How many s, p, d and f electrons does Fr⁵⁹⁺ have?

Fr⁵⁹⁺ (nickel-like francium) has 28 electrons and a fixed nucleus, with H = Σᵢ(−½∇ᵢ² − 87/rᵢ) + W (continuum, nonrelativistic, atomic units), where W sums 1/rᵢⱼ over 378 pairs. Let n count the electrons with orbital angular momentum l. Bound ⟨n⟩ in an exact ground state, of energy E.

Bounds are rounded outwards (lower ones down, upper ones up). The gap and percentages come from the printed numbers.

The Hartree–Fock determinant [Ar] 3d¹⁰ ¹S gives E ≤ −19610. So for any number t, a lower bound L on H + tn gives, in the ground state, t⟨n⟩ ≥ L − E ≥ L + 19610. Smearing the 28 electrons to Gaussians of width s lowers their repulsion, and their difference from a screening charge (charges q shaped like exp(−r²/a²)) has a positive Coulomb energy. Dropping that square gives Onsager's inequality W ≥ Σᵢu(rᵢ) − D, with u(r) = maxₛ[Σq erf(r/√(a² + s²))/r − 1/(√(2π)s)] and D = ΣΣqq′/√(π(a² + a′²)). That leaves independent electrons, whose lowest levels we add up. At t = 0, (q, a) = (2, 0.018), (6.8, 0.054), (19, 0.14) gives D ≤ 3003.91 (the unrounded sum of self-energies near 88.7, 342, 1029 and cross terms near 270, 304, 972). At a few radii, with one term for each Gaussian and the smeared electron's self-energy last, adding the terms as rounded:

r | best s | u(r) | screened charge 87 − ru
0.01 | 0.012 | 97 + 137 + 152 − 33 = 353 | 83.5
0.02 | 0.014 | 79 + 132 + 151 − 28 = 334 | 80.3
0.05 | 0.024 | 39.3 + 104.5 + 144.9 − 16.6 = 272.1 | 73.4
0.1 | 0.038 | 20.0 + 65.8 + 127.4 − 10.5 = 202.7 | 66.7
0.2 | 0.070 | 10.0 + 34.0 + 88.3 − 5.7 = 126.6 | 61.7
0.5 | 0.22 | 3.99 + 13.58 + 37.75 − 1.81 = 53.51 | 60.2

Lower bounds on the filled levels of −½∇² − 87/r + u are 1s² −3446.46, 2s² −701.34, 2p⁶ −684.11, 3s² −262.96, 3p⁶ −254.77, 3d¹⁰ −239.48, so E ≥ −16849.60 − 3003.91 ≥ −19854. That gap, 244 or 1.2% of the upper bound's size, gets divided by t, so t can't be small, while a large t distorts the atom.

The term tn shifts every level of one l by t, so t > 0 bounds the count from below and t < 0 from above. Each time the screening is refitted and the levels are refilled. An l that the determinant leaves empty is only lowered. The table has the best t of a round series, and, if that gives information, a smaller and a larger one.

l | t | L | count
s | 70 | −19434 | ≥ 2.5
s | 150 | −18992 | ≥ 4.1
s | 300 | −18392 | ≥ 4.0
s | −70 | −20274 | ≤ 9.5
s | −150 | −20844 | ≤ 8.3
s | −300 | −22901 | ≤ 11.0
p | 50 | −19254 | ≥ 7.1
p | 100 | −18654 | ≥ 9.5
p | 200 | −17884 | ≥ 8.6
p | −50 | −20454 | ≤ 16.9
p | −100 | −21054 | ≤ 14.5
p | −200 | −22878 | ≤ 16.4
d | 50 | −19354 | ≥ 5.1
d | 100 | −18854 | ≥ 7.5
d | 200 | −18685 | ≥ 4.6
d | −50 | −20354 | ≤ 14.9
d | −100 | −20854 | ≤ 12.5
d | −200 | −22380 | ≤ 13.9
f | −50 | −19854 | ≤ 4.9
f | −100 | −19854 | ≤ 2.5
f | −200 | −20795 | ≤ 6.0

With the s levels raised by 150, (q, a) = (2.4, 0.02), (9.1, 0.064), (16.2, 0.16) gives D ≤ 2890.37 and, per electron, the lower bounds 1s² −3303.04, 2p⁶ −689.15, 2s² −556.24, 3p⁶ −258.01, 3d¹⁰ −243.17, 4p² −133.81, so H + tn ≥ −16100.84 − 2890.37 ≥ −18992. Compared with t = 0, the filling has 2 more in 4p, with 2 fewer in 3s. Hence the s count is ≥ (−18992 + 19610)/150 ≥ 4.1.

With the p levels lowered by 100, (q, a) = (2, 0.018), (6.8, 0.054), (19, 0.14) gives D ≤ 3003.91 and, per electron, the lower bounds 1s² −3446.46, 2p⁶ −784.11, 2s² −701.34, 3p⁶ −354.77, 3s² −262.96, 3d¹⁰ −239.48, so H + tn ≥ −18049.60 − 3003.91 ≥ −21054. The filling is that of t = 0. Hence the p count is ≤ (−21054 + 19610)/(−100) ≤ 14.5.

With the d levels lowered by 100, (q, a) = (2, 0.018), (6.8, 0.054), (19, 0.14) gives D ≤ 3003.91 and, per electron, the lower bounds 1s² −3446.46, 2s² −701.34, 2p⁶ −684.11, 3d¹⁰ −339.48, 3s² −262.96, 3p⁶ −254.77, so H + tn ≥ −17849.60 − 3003.91 ≥ −20854. The filling is that of t = 0. Hence the d count is ≤ (−20854 + 19610)/(−100) ≤ 12.5.

Taking the best rows, and that each count lies between 0 and 28:

l | determinant | certified
s | 2 + 2 + 2 | 4.1 to 8.3
p | 6 + 6 | 9.5 to 14.5
d | 10 | 7.5 to 12.5
f | 0 | 0.0 to 2.5

The lower bounds account for 21.1 of the 28 electrons, or 75%. The table shows a positive mean count for s, p and d, and leaves that open for f.